Two atoms in a one-dimensional trap with a point barrier

Atoms A and B of masses 1 and 3 move on a continuous line, each in a harmonic trap with ħ = ω = 1, at whose centre sits a fixed point barrier C. Pairs repel by gδ(x − x′), with g(AB) = 1, g(AC) = 10 and g(BC) = 10. E is the second level of odd parity.

Bounds are rounded outwards (lower ones down, upper ones up). Gaps come from the printed numbers.

In mass-scaled coordinates this is a plane oscillator, where a pair of reduced mass μ makes a δ line of strength γ = g√μ: 1√(3/4) = 0.86603 for AB, 10√1 = 10.000 for AC and 10√3 = 17.321 for BC. Each ordering fills a wedge of angle φ, with cos²φ = (3/4) × 1/1² = 3/4 (30.00°) for BAC, cos²φ = (3/4) × 3/3² = 1/4 (60.00°) for ABC and φ = 90° for ACB. Free levels are 2, 2, 4, 4, 4, 4, 6, 6, …, and hard cores on all three pairs give 1 + 180°/60.00° in ABC, so 2 ≤ E ≤ 4.

In the free states with (1, 0) and (0, 1) quanta along and across AB, √π V = 0.86603 × [[1, 0], [0, 0]] + 10.000 × [[3/4, 0.4330], [0.4330, 1/4]] + 17.321 × [[1/4, −0.4330], [−0.4330, 3/4]] ≈ [[12.696, −3.170], [−3.170, 15.491]], with eigenvalues 10.629 and 17.558, so first order estimates 2 + 17.558/√π = 11.906, beyond even the hard-core value.

Weinstein weakens each line by letting it act on only n Hermite modes. With G their free resolvent, each negative eigenvalue of 1/γ + G(ε) is a level lifted above ε. Take ε = 3.24 and the mode x exp(−x²/2), which leaves 1.74 for the motion across. On one line G = Γ(−0.62)/2Γ(−0.12) = 0.2085. Between lines whose directions differ by θ, √π G = Σⱼ C(2j, j) 4⁻ʲ cos²ʲ⁻¹θ (cos²θ − 2j sin²θ)/(2j + 2 − ε):
AB and AC, θ = 30.00°: √(3/4) × [−1/1.24 + (1/8)/0.76 − (9/128)/2.76 − (135/1024)/4.76 − 0.144/6.76 + …], so the whole series gives G = −0.3773
AB and BC, θ = 60.00°: √(1/4) × [−1/1.24 − (5/8)/0.76 − (33/128)/2.76 − (85/1024)/4.76 − 0.0246/6.76 + …], so G = −0.4921
AC and BC, θ = 180° − 90.00°: G = 0 at a right angle.
On AB, AC and BC, 1/γ + G = [[1.1547 + 0.2085, −0.3773, −0.4921], [−0.3773, 0.1000 + 0.2085, 0], [−0.4921, 0, 0.0577 + 0.2085]], with eigenvalues −0.0013, 0.294 and 1.65. Of two free levels under 3.24, one can stay, so E ≥ 3.24. At 3.29, [[1.409, −0.357, −0.500], [−0.357, 0.355, 0], [−0.500, 0, 0.312]] lifts zero of two, too few.

Rayleigh–Ritz with polynomials in each wedge's polar coordinates gives upper bounds. Gaps are relative to the shift from 2, about 1.32.
n | trial functions | lower | upper | gap | time
1 | 6 | 3.24 | 3.92 | 52% | 0.11 s
2 | 18 | 3.313 | 3.327 | 1.1% | 0.12 s
4 | 60 | 3.31756 | 3.31797 | 0.031% | 0.16 s
8 | 126 | 3.317911 | 3.317964 | 0.0040% | 0.32 s
16 | 270 | 3.3179561 | 3.3179640 | 0.00060% | 0.76 s
32 | 432 | 3.3179626 | 3.3179640 | 0.00011% | 2.1 s
So 3.3179626 ≤ E ≤ 3.3179640. Eight modes give 2.936 without AB (whose trial ⟨V⟩ is 0.276), 3.186 without AC (whose trial ⟨V⟩ is 0.029) and 3.095 without BC (whose trial ⟨V⟩ is 0.042).

The same methods enclose the other low levels of this symmetry.
level | free | bounds (lower at n = 8) | all cores hard
lowest | 2 | [2.914672, 2.914673] | 1 + 180°/90.00° ≈ 3.000 in ACB
third | 4 | [4.878167, 4.878170] | 3 + 180°/90.00° ≈ 5.000 in ACB
fourth | 4 | [4.898704, 4.898706] | 1 + 360°/90.00° ≈ 5.000 in ACB
fifth | 4 | [5.195800, 5.195899] | 3 + 180°/60.00° ≈ 6.000 in ABC
sixth | 4 | [5.34135, 5.34147] | 1 + 180°/30.00° ≈ 7.000 in BAC

Scaling all couplings:
g(AB), g(AC), g(BC) | lower at n = 16 | upper
0.1, 1, 1 | 2.5675206 | 2.5675211
0.5, 5, 5 | 3.0806404 | 3.0806452
2, 20, 20 | 3.5515627 | 3.5515724
10, 100, 100 | 3.8883529 | 3.8883609